Twelve impenetrable particles of unequal masses

Point particles of masses 1, 1, 6, 6, 6, 1, 1, 1, 6, 6, 6 and 1 keep that order in a hard box of length 1. H = −Σ(1/mᵢ)∂ᵢ², and ψ vanishes at every contact, so this is a billiard in a 12-simplex. Bound its ground energy E, in units of π².

Bounds are rounded outwards (lower ones down, upper ones up). Percentages come from the printed bounds.

Equal masses m are free fermions with E = 650/m, and adding mass lowers E, so 325/3 ≤ E ≤ 650.

Let s₀, …, s₁₂ be the gaps. Their product φ is positive, and its local energy Hφ/φ, whose minimum is a lower bound (Barta), is 2/(s₀s₁) + 2/(s₁s₂) + 1/(3s₂s₃) + 1/(3s₃s₄) + 1/(3s₄s₅) + 2/(s₅s₆) + 2/(s₆s₇) + 2/(s₇s₈) + 1/(3s₈s₉) + 1/(3s₉s₁₀) + 1/(3s₁₀s₁₁) + 2/(s₁₁s₁₂). Apply AM–GM with the weights (7, 6, 2, 3, 2, 6, 5, 6, 2, 3, 2, 8)/52. The resulting monomial is least at s = (7, 13, 8, 5, 5, 8, 11, 11, 8, 5, 5, 10, 8)/104, so π²E ≥ 8×52³/(5²⁵·6¹⁸·7¹⁴·8⁴⁰·10¹⁰·11²²·12⁸·13¹³·18⁶)^(1/52), or E ≥ 202.7.

Dropping the kinetic energy of every (k + 1)-th particle turns it into a wall that may stand anywhere. A block between walls costs e/length², and by Hölder the blocks together cost at least (Σ∛e)³. Unequal blocks are triangles and tetrahedra, certified by finite elements. Their e and all cube roots are rounded down.

k | frozen particles | blocks' masses and e | cost
1 | 1, 3, 5, 7, 9, 11 | (1) 1; (6) 1/6; (1) 1; (1) 1; (6) 1/6; (1) 1 | (1 + 0.550 + 1 + 1 + 0.550 + 1)³ ≥ 132.6
1 | 2, 4, 6, 8, 10, 12 | (1) 1; (6) 1/6; (6) 1/6; (1) 1; (6) 1/6; (6) 1/6 | (1 + 0.550 + 0.550 + 1 + 0.550 + 0.550)³ ≥ 74.08
2 | 1, 4, 7, 10 | (1, 6) 2.475; (6, 1) 2.475; (1, 6) 2.475; (6, 1) 2.475 | (1.352 + 1.352 + 1.352 + 1.352)³ ≥ 158.1
2 | 2, 5, 8, 11 | (1) 1; (6, 6) 5/6; (1, 1) 5; (6, 6) 5/6; (1) 1 | (1 + 0.941 + 1.709 + 0.941 + 1)³ ≥ 174.7
2 | 3, 6, 9, 12 | (1, 1) 5; (6, 6) 5/6; (1, 1) 5; (6, 6) 5/6 | (1.709 + 0.941 + 1.709 + 0.941)³ ≥ 148.8
3 | 1, 5, 9 | (1, 6, 6) 5.220; (1, 1, 1) 14; (6, 6, 1) 5.220 | (1.734 + 2.410 + 1.734)³ ≥ 203.0
3 | 2, 6, 10 | (1) 1; (6, 6, 6) 7/3; (1, 1, 6) 8.718; (6, 1) 2.475 | (1 + 1.326 + 2.058 + 1.352)³ ≥ 188.7
3 | 3, 7, 11 | (1, 1) 5; (6, 6, 1) 5.220; (1, 6, 6) 5.220; (1) 1 | (1.709 + 1.734 + 1.734 + 1)³ ≥ 235.6
3 | 4, 8, 12 | (1, 1, 6) 8.718; (6, 1, 1) 8.718; (6, 6, 6) 7/3 | (2.058 + 2.058 + 1.326)³ ≥ 161.1

Each particle moves in k of its k + 1 rows, so E ≥ 132.6 + 74.08 ≥ 206.6, E ≥ (158.1 + 174.7 + 148.8)/2 ≥ 240.8 and E ≥ (203.0 + 188.7 + 235.6 + 161.1)/3 ≥ 262.8. From above, try Πsᵃ, with a power a for each gap.

gap | adjacent Σ1/m | a | Σ(1/m)/(2a − 1) | mean s
s₀ | 1 | 3/2 | 1/2 | 4/49.5 = 0.081
s₁ | 1 + 1 = 2 | 7/4 | 4/5 | 4.5/49.5 = 0.091
s₂ | 1 + 1/6 = 7/6 | 3/2 | 7/12 | 4/49.5 = 0.081
s₃ | 1/6 + 1/6 = 1/3 | 1 | 1/3 | 3/49.5 = 0.061
s₄ | 1/6 + 1/6 = 1/3 | 1 | 1/3 | 3/49.5 = 0.061
s₅ | 1/6 + 1 = 7/6 | 3/2 | 7/12 | 4/49.5 = 0.081
s₆ | 1 + 1 = 2 | 7/4 | 4/5 | 4.5/49.5 = 0.091
s₇ | 1 + 1 = 2 | 7/4 | 4/5 | 4.5/49.5 = 0.091
s₈ | 1 + 1/6 = 7/6 | 3/2 | 7/12 | 4/49.5 = 0.081
s₉ | 1/6 + 1/6 = 1/3 | 1 | 1/3 | 3/49.5 = 0.061
s₁₀ | 1/6 + 1/6 = 1/3 | 1 | 1/3 | 3/49.5 = 0.061
s₁₁ | 1/6 + 1 = 7/6 | 3/2 | 7/12 | 4/49.5 = 0.081
s₁₂ | 1 | 3/2 | 1/2 | 4/49.5 = 0.081

With Σ(2a + 1) = 49.5 and the fourth column's sum, Dirichlet's integral gives π²E ≤ 48.5×47.5×(106/15)/4. A polynomial factor improves on it:

degree | terms | E ≤ | excess over 262.8 | time
0 | 1 | 412.4 | 57% | 8 ms
1 | 13 | 406.4 | 55% | 9 ms
2 | 91 | 373.1 | 42% | 20 ms
3 | 455 | 362.1 | 38% | 0.6 s

So 262.8 ≤ E ≤ 362.1, where the lower bound is that of k = 3. The last trial state has the mean gaps (0.078, 0.097, 0.082, 0.056, 0.056, 0.083, 0.098, 0.098, 0.083, 0.056, 0.056, 0.080, 0.077).